Forces and potentials from energy bounds for ¹A₁, ³B₂ and ¹B₂ in He₂H³⁺ (isosceles triangle with apex angle 150°, R = 1.25 bohr)

Two electrons move in the continuum around fixed nuclei: He(1) and He(2) are each a distance R from H, at an angle of 150°, where R = 1.25. In atomic units Ĥ = h₁ + h₂ + 1/r₁₂, with h = −∇²/2 − 2/r_He(1) − 1/r_H − 2/r_He(2). Energies omit the nuclear repulsion, 2·2/1.25 + 4/2.415 ≈ 4.856. The point group is C2v, with He(1) at (0, 1.21, −0.06), H at (0, 0, 0.26) and He(2) at (0, −1.21, −0.06). In each of the sectors ¹A₁ (totally symmetric), ³B₂ (transforming like y) and ¹B₂, the levels are E₀ ≤ E₁ ≤ …, with each multiplet counted once. What does an enclosure of E₀ prove about the exact state?

Bounds are rounded outwards (lower ones and ρ down, upper ones up), and the factor 2λ + 2c − s is rounded up. Relative widths come from the printed numbers.

Certified lower bounds on the levels of h include −3.924 (1a₁), −3.504 (1b₂), −2.225 (2a₁) and −1.913 (3a₁). Their sums bound the levels of Ĥ, as the repulsion is positive. Bazley's projection, 1/r₁₂ ≥ (Q r₁₂ Q)⁻¹ with Q spanned by the pairs of 27 orbitals, restores part of it:

sector | some low configurations without repulsion | Bazley's E₀ ≥ | Bazley's E₁ ≥
¹A₁ | (1a₁)² −7.848, (1b₂)² −7.008, 1a₁ 2a₁ −6.149 | −7.128 | −6.182
³B₂ | 1a₁ 1b₂ −7.428, 1b₂ 2a₁ −5.729, 1b₂ 3a₁ −5.417 | −6.941 | −5.172
¹B₂ | 1a₁ 1b₂ −7.428, 1b₂ 2a₁ −5.729, 1b₂ 3a₁ −5.417 | −6.399 | −5.058

A normalized ψ of K correlated Gaussians has λ = ⟨Ĥ⟩ and r = (Ĥ − λ)ψ. Even with half its kinetic energy, h is certified to stay above −6.3. So with T the electrons' kinetic energy and any s > 0, Ĥ + c ≥ (T + s)/2 for c = 12.6 + s/2. Given ρ ≤ E₁ and μ ≥ ⟨r|(Ĥ + c)⁻¹|r⟩, the weighted Temple inequality bounds λ − E₀ by ε = μ(ρ + c)/(ρ − λ). Where Bazley's bound on E₀ is closer, ε is the distance to that. The part χ of ψ orthogonal to the exact state lies above ρ and has ⟨χ|Ĥ − E₀|χ⟩ ≤ ε, so ‖χ‖² ≤ b = ε/(ρ − λ) and ⟨χ|T|χ⟩ ≤ τ = 2ε + (2λ + 2c − s)b. By hydrogen's inequality ⟨χ|1/r|χ⟩ ≤ ‖χ‖‖∇χ‖, its 1/r₁₂ is at most √(bτ), and its Σ1/r over both electrons twice that. For an operator A ≥ 0, √⟨A⟩ obeys the triangle inequality, so the exact mean lies between the two values (√⟨ψ|A|ψ⟩ ± √⟨χ|A|χ⟩)², once the larger is divided by 1 − b. Each step is rounded outwards, with μ covering the rounding of λ, and each ± has one more unit in its last digit for the rounding of the root before it.

¹A₁ has ρ = −6.182, s = 2 and c = 13.6. Some smaller bases give:

K | λ | μ | ε | b | τ | √(T in ψ) ± √τ | exact T
32 | −7.10980 | 0.00119 | 0.00952 | 0.0103 | 0.133 | 1.866 ± 0.366 | [2.2, 5.1]
64 | −7.110204 | 0.000113 | 0.000904 | 0.000974 | 0.0126 | 1.866 ± 0.114 | [3.06, 3.93]
128 | −7.1102416 | 1.07×10⁻⁵ | 0.0000856 | 9.23×10⁻⁵ | 0.00119 | 1.8659 ± 0.0346 | [3.35, 3.62]

At K = 256 (42 s), λ = −7.1102449 and μ = 1.45×10⁻⁶. Rounding up, ε = 0.0000116, b = 0.0000116/0.9282449 = 1.25×10⁻⁵, τ = 2·0.0000116 + 10.98·1.25×10⁻⁵ = 0.000161 and √(bτ) = 4.49×10⁻⁵.

A | mean in ψ | its root ± √(bound in χ) | exact mean | relative width
T | 3.48151 | 1.8659 ± 0.0128 | [3.433, 3.530] | 2.8%
1/r₁₂ | 0.615433 | 0.78450 ± 0.00672 | [0.604, 0.627] | 3.7%
Σ1/r_He(1) | 2.285883 | 1.51191 ± 0.00949 | [2.257, 2.315] | 2.5%
Σ1/r_H | 2.063661 | 1.43654 ± 0.00949 | [2.036, 2.092] | 2.7%

³B₂ has ρ = −5.172, s = 2 and c = 13.6. Some smaller bases give:

K | λ | μ | ε | b | τ | √(T in ψ) ± √τ | exact T
32 | −6.93488 | 0.000428 | 0.00205 | 0.00117 | 0.0174 | 2.042 ± 0.133 | [3.6, 4.8]
64 | −6.935040 | 4.22×10⁻⁵ | 0.000202 | 0.000115 | 0.00171 | 2.0420 ± 0.0415 | [4.00, 4.35]
128 | −6.9350535 | 4.51×10⁻⁶ | 0.0000216 | 1.23×10⁻⁵ | 0.000183 | 2.0420 ± 0.0137 | [4.11, 4.23]

At K = 256 (37 s), λ = −6.93505479 and μ = 9.06×10⁻⁷. Rounding up, ε = 0.00000434, b = 0.00000434/1.76305479 = 2.47×10⁻⁶, τ = 2·0.00000434 + 11.33·2.47×10⁻⁶ = 3.67×10⁻⁵ and √(bτ) = 9.53×10⁻⁶.

A | mean in ψ | its root ± √(bound in χ) | exact mean | relative width
T | 4.169580 | 2.04195 ± 0.00607 | [4.144, 4.195] | 1.2%
1/r₁₂ | 0.476139 | 0.69003 ± 0.00310 | [0.4718, 0.4805] | 1.8%
Σ1/r_He(1) | 2.434367 | 1.56025 ± 0.00438 | [2.420, 2.449] | 1.2%
Σ1/r_H | 1.843307 | 1.35768 ± 0.00438 | [1.831, 1.856] | 1.4%

¹B₂ has ρ = −5.058, s = 2 and c = 13.6. Some smaller bases give:

K | λ | μ | ε | b | τ | √(T in ψ) ± √τ | exact T
32 | −6.33339 | 0.00137 | 0.00918 | 0.00720 | 0.109 | 1.861 ± 0.332 | [2.3, 4.9]
64 | −6.333902 | 0.000134 | 0.000898 | 0.000704 | 0.0107 | 1.861 ± 0.105 | [3.08, 3.87]
128 | −6.333947 | 1.55×10⁻⁵ | 0.000104 | 8.16×10⁻⁵ | 0.00124 | 1.8612 ± 0.0354 | [3.33, 3.60]

At K = 256 (38 s), λ = −6.3339519 and μ = 2.68×10⁻⁶. Rounding up, ε = 0.0000180, b = 0.0000180/1.2759519 = 1.42×10⁻⁵, τ = 2·0.0000180 + 12.54·1.42×10⁻⁵ = 0.000215 and √(bτ) = 5.53×10⁻⁵.

A | mean in ψ | its root ± √(bound in χ) | exact mean | relative width
T | 3.46413 | 1.8612 ± 0.0148 | [3.40, 3.52] | 3.5%
1/r₁₂ | 0.969526 | 0.98465 ± 0.00745 | [0.954, 0.985] | 3.2%
Σ1/r_He(1) | 2.19106 | 1.4802 ± 0.0107 | [2.159, 2.223] | 2.9%
Σ1/r_H | 2.00337 | 1.4154 ± 0.0107 | [1.973, 2.034] | 3.0%

The total energy E is E₀ ∈ [λ − ε, λ] plus the centres' own [4.8564, 4.8565]. The virial theorem gives the force on a uniform stretch, −R dE/dR = E + ⟨T⟩:

state | E | E + ⟨T⟩ | dE/dR | the frame tends to
¹A₁ | [−2.2539, −2.2537] | [1.1791, 1.2763] | [−1.022, −0.943] | expand
³B₂ | [−2.0787, −2.0785] | [2.0653, 2.1165] | [−1.694, −1.652] | expand
¹B₂ | [−1.4776, −1.4774] | [1.9224, 2.0426] | [−1.635, −1.537] | expand

The exact means are ordered (with overlapping ones in braces) as follows.
T: {¹B₂, ¹A₁} < ³B₂
1/r₁₂: ³B₂ < ¹A₁ < ¹B₂
Σ1/r_He(1): ¹B₂ < ¹A₁ < ³B₂
Σ1/r_H: ³B₂ < ¹B₂ < ¹A₁